Temple and Schur bounds for Ni₃Cu as a three-armed star

Site 1 is Cu²⁺ (s = 1/2); sites 2, 3, 4 are Ni²⁺ (s = 1). H = Σ J Sᵢ·Sⱼ over 3 bonds (model values, cm⁻¹):
J = 60 on 1–2, 1–3
J = 40 on 1–4
Bound E(S), the lowest energy of total spin S, and find the ground state's spin.

Bounds are rounded outwards (lower ones down, upper ones up), and the squared elements w and the terms of Schur's sum are rounded up. Errors and differences come from the printed numbers.

With S(…) summing spins, H is H₀ = 60 S₁·S(2,3,4) plus V = −20 S₁·S₄. If S(2,4) and S(2,3,4) have spins a and b, H₀ has Kambe's levels ε = −30 b(b+1) + 30 S(S+1) − 22.5. Also −20 S₁·S₄ ≥ −20×(1/2)×1 = −10.

By Weyl, a sector's nth level is at least its nth ε − 10; ρ is this bound for n = 2. Its first Kambe state has ⟨H⟩ = η ≥ E, where each bond of V adds J × projection factors × the dot product of the groups it joins. V's squared elements w to other states follow from 6j symbols, and only nonzero ones are listed. Temple gives E ≥ η − Σw/(ρ − η) if η < ρ. The Schur complement gives E ≥ L if L < ρ and Σ w/(ε − 10 − L) ≤ η − L.

S = 5/2, 3 multiplets: (a, b) = (2, 3) at ε = −120, (1, 2) at 60, (2, 2) at 60.
  η = −120 − 20×(1/3)×(−2) = −320/3, between −106.6667 and −106.6666, and ρ = 50.
  To (1, 2) at 60: w = 20²×7/24 < 116.7
  To (2, 2) at 60: w = 20²×7/72 < 38.89
  Temple: E ≥ −106.6667 − 155.59/156.6666 ≥ −107.660.
  Schur: L = −107.654 works, as 116.7/157.654 + 38.89/157.654 ≤ 0.7403 + 0.2467 = 0.987 ≤ 0.9873.

S = 3/2, 5 multiplets: (a, b) = (1, 2) at ε = −90, (2, 2) at −90, (0, 1) at 30, (1, 1) at 30, …
  η = −90 − 20×(1/4)×(−3/2) = −82.5. The lowest ε is degenerate, so Weyl's E ≥ −100 stands.

Diagonalization certifies −107.6136 ≤ E(5/2) ≤ −107.6135. Errors from that upper end, relative to η − E ≈ −106.6666 + 107.6135 = 0.9469, with Schur and Ritz keeping the lowest Kambe states exactly:
  Weyl: ≥ −130 (2364%)
  Temple: ≥ −107.660 (4.9%)
  1 state: ≥ −107.654 (4.3%), ≤ −106.6666 (100%)

For other spins Weyl gives E(1/2) ≥ −70 from (0, 1), E(7/2) ≥ 80 from (2, 3). So S = 5/2 is lowest, by between −100 + 107.6135 = 7.6135 and −82.5 + 107.6136 = 25.1136 cm⁻¹.